Kerr modes with pair creation on a square

The a are boson annihilation operators, with no limit on the numbers n = a†a. Enclose the lowest eigenvalue E₀ of
  (a) H = −8a₁†a₁ + 2a₂†a₂ + 2a₃†a₃ + 2a₄†a₄ + 2a₁†²a₁² + a₂†²a₂² + a₃†²a₃² + a₄†²a₄² − (6a₁ + 12a₂ + 6a₃ + 12a₄ + 4a₁a₂ + 4a₁a₄ + a₂a₃ + a₃a₄ + h.c.)
  (b) H = −2a₁†a₁ − 2a₂†a₂ − 2a₃†a₃ − 2a₄†a₄ + a₁†²a₁² + a₂†²a₂² + a₃†²a₃² + a₄†²a₄² − (6a₁a₂ + 6a₁a₄ + 6a₂a₃ + 6a₃a₄ + h.c.)
  (c) H = −8a₁†a₁ − 8a₂†a₂ − 8a₃†a₃ − 8a₄†a₄ + a₁†²a₁² + a₂†²a₂² + a₃†²a₃² + a₄†²a₄² − (12a₁ + 12a₂ + 12a₃ + 12a₄ + 6a₁a₂ + 6a₁a₄ + 6a₂a₃ + 6a₃a₄ + h.c.)
  (d) H = −8a₁†a₁ − 8a₂†a₂ − 8a₃†a₃ − 8a₄†a₄ + a₁†²a₁² + a₂†²a₂² + a₃†²a₃² + a₄†²a₄² − (2a₁ + 2a₂ + 2a₃ + 2a₄ + 3a₁a₂ + 3a₁a₄ + 3a₂a₃ + 3a₃a₄ + h.c.)

Bounds are rounded outwards (lower ones down, upper ones up). Percentages come from the rounded numbers as printed.

(a) With |A|² = A†A, put each term that changes the n's into a square:
  4|a₁ − a₂†|² = 4 + 4a₁†a₁ + 4a₂†a₂ − (4a₁a₂ + h.c.)
  4|a₁ − a₄†|² = 4 + 4a₁†a₁ + 4a₄†a₄ − (4a₁a₄ + h.c.)
  |a₂ − a₃†|² = 1 + a₂†a₂ + a₃†a₃ − (a₂a₃ + h.c.)
  (1/6)|3a₃ − 2a₄†|² = 2/3 + (3/2)a₃†a₃ + (2/3)a₄†a₄ − (a₃a₄ + h.c.)
  3|−2 + a₁|² = 12 + 3a₁†a₁ − (6a₁ + h.c.)
  6|−2 + a₂|² = 24 + 6a₂†a₂ − (12a₂ + h.c.)
  |−3 + 2a₃|² = 9 + 4a₃†a₃ − (6a₃ + h.c.)
  6|−2 + a₄|² = 24 + 6a₄†a₄ − (12a₄ + h.c.)
Since a†²a² = n(n − 1), what is left is −236/3 and a function of each whole number n:
  2n₁(n₁ − 1) − 19n₁ ≥ −55, at n₁ = 5
  n₂(n₂ − 1) − 9n₂ ≥ −25, at n₂ = 5
  n₃(n₃ − 1) − (9/2)n₃ ≥ −15/2, at n₃ = 3
  n₄(n₄ − 1) − (26/3)n₄ ≥ −70/3, at n₄ = 5
The squares are nonnegative, so adding all this gives E₀ ≥ −379/2 = −189.5.

For an upper bound, take coherent states with α = (2, 2, 1.5, 2), which replace each a and a† by its α. Then ⟨H⟩ = −8·4 + 2·4 + 2·2.25 + 2·4 + 2·16 + 16 + 5.0625 + 16 − 12·2 − 24·2 − 12·1.5 − 24·2 − 8·4 − 8·4 − 2·3 − 2·3 = −156.4375.

Hence −189.5 ≤ E₀ ≤ −156.4375, a gap of 21% of the trial energy's depth below the vacuum (at 0).

(b) Take
  6|a₁ − a₂†|² = 6 + 6a₁†a₁ + 6a₂†a₂ − (6a₁a₂ + h.c.)
  6|a₁ − a₄†|² = 6 + 6a₁†a₁ + 6a₄†a₄ − (6a₁a₄ + h.c.)
  6|a₂ − a₃†|² = 6 + 6a₂†a₂ + 6a₃†a₃ − (6a₂a₃ + h.c.)
  6|a₃ − a₄†|² = 6 + 6a₃†a₃ + 6a₄†a₄ − (6a₃a₄ + h.c.)
What is left is −24 and
  n₁(n₁ − 1) − 14n₁ ≥ −56, at n₁ = 7
  n₂(n₂ − 1) − 14n₂ ≥ −56, at n₂ = 7
  n₃(n₃ − 1) − 14n₃ ≥ −56, at n₃ = 7
  n₄(n₄ − 1) − 14n₄ ≥ −56, at n₄ = 7
So E₀ ≥ −248.

For an upper bound, take coherent states with α = (2.5, 2.5, 2.5, 2.5). Then ⟨H⟩ = −2·6.25 − 2·6.25 − 2·6.25 − 2·6.25 + 39.0625 + 39.0625 + 39.0625 + 39.0625 − 12·6.25 − 12·6.25 − 12·6.25 − 12·6.25 = −193.75.

Hence −248 ≤ E₀ ≤ −193.75, a gap of 28% of the trial energy's depth below the vacuum (at 0).

(c) Take
  6|a₁ − a₂†|² = 6 + 6a₁†a₁ + 6a₂†a₂ − (6a₁a₂ + h.c.)
  6|a₁ − a₄†|² = 6 + 6a₁†a₁ + 6a₄†a₄ − (6a₁a₄ + h.c.)
  6|a₂ − a₃†|² = 6 + 6a₂†a₂ + 6a₃†a₃ − (6a₂a₃ + h.c.)
  6|a₃ − a₄†|² = 6 + 6a₃†a₃ + 6a₄†a₄ − (6a₃a₄ + h.c.)
  4|−3 + a₁|² = 36 + 4a₁†a₁ − (12a₁ + h.c.)
  4|−3 + a₂|² = 36 + 4a₂†a₂ − (12a₂ + h.c.)
  4|−3 + a₃|² = 36 + 4a₃†a₃ − (12a₃ + h.c.)
  4|−3 + a₄|² = 36 + 4a₄†a₄ − (12a₄ + h.c.)
What is left is −168 and
  n₁(n₁ − 1) − 24n₁ ≥ −156, at n₁ = 12
  n₂(n₂ − 1) − 24n₂ ≥ −156, at n₂ = 12
  n₃(n₃ − 1) − 24n₃ ≥ −156, at n₃ = 12
  n₄(n₄ − 1) − 24n₄ ≥ −156, at n₄ = 12
So E₀ ≥ −792.

For an upper bound, take coherent states with α = (3.5, 3.5, 3.5, 3.5). Then ⟨H⟩ = −8·12.25 − 8·12.25 − 8·12.25 − 8·12.25 + 150.0625 + 150.0625 + 150.0625 + 150.0625 − 24·3.5 − 24·3.5 − 24·3.5 − 24·3.5 − 12·12.25 − 12·12.25 − 12·12.25 − 12·12.25 = −715.75.

Hence −792 ≤ E₀ ≤ −715.75, a gap of 11% of the trial energy's depth below the vacuum (at 0).

(d) Take
  3|a₁ − a₂†|² = 3 + 3a₁†a₁ + 3a₂†a₂ − (3a₁a₂ + h.c.)
  3|a₁ − a₄†|² = 3 + 3a₁†a₁ + 3a₄†a₄ − (3a₁a₄ + h.c.)
  3|a₂ − a₃†|² = 3 + 3a₂†a₂ + 3a₃†a₃ − (3a₂a₃ + h.c.)
  3|a₃ − a₄†|² = 3 + 3a₃†a₃ + 3a₄†a₄ − (3a₃a₄ + h.c.)
  (2/3)|−3 + a₁|² = 6 + (2/3)a₁†a₁ − (2a₁ + h.c.)
  (2/3)|−3 + a₂|² = 6 + (2/3)a₂†a₂ − (2a₂ + h.c.)
  (2/3)|−3 + a₃|² = 6 + (2/3)a₃†a₃ − (2a₃ + h.c.)
  (2/3)|−3 + a₄|² = 6 + (2/3)a₄†a₄ − (2a₄ + h.c.)
What is left is −36 and
  n₁(n₁ − 1) − (44/3)n₁ ≥ −184/3, at n₁ = 8
  n₂(n₂ − 1) − (44/3)n₂ ≥ −184/3, at n₂ = 8
  n₃(n₃ − 1) − (44/3)n₃ ≥ −184/3, at n₃ = 8
  n₄(n₄ − 1) − (44/3)n₄ ≥ −184/3, at n₄ = 8
So E₀ ≥ −844/3 ≥ −281.3334.

For an upper bound, take coherent states with α = (2.8, 2.8, 2.8, 2.8). Then ⟨H⟩ = −8·7.84 − 8·7.84 − 8·7.84 − 8·7.84 + 61.4656 + 61.4656 + 61.4656 + 61.4656 − 4·2.8 − 4·2.8 − 4·2.8 − 4·2.8 − 6·7.84 − 6·7.84 − 6·7.84 − 6·7.84 = −237.9776.

Hence −281.3334 ≤ E₀ ≤ −237.9776, a gap of 18% of the trial energy's depth below the vacuum (at 0).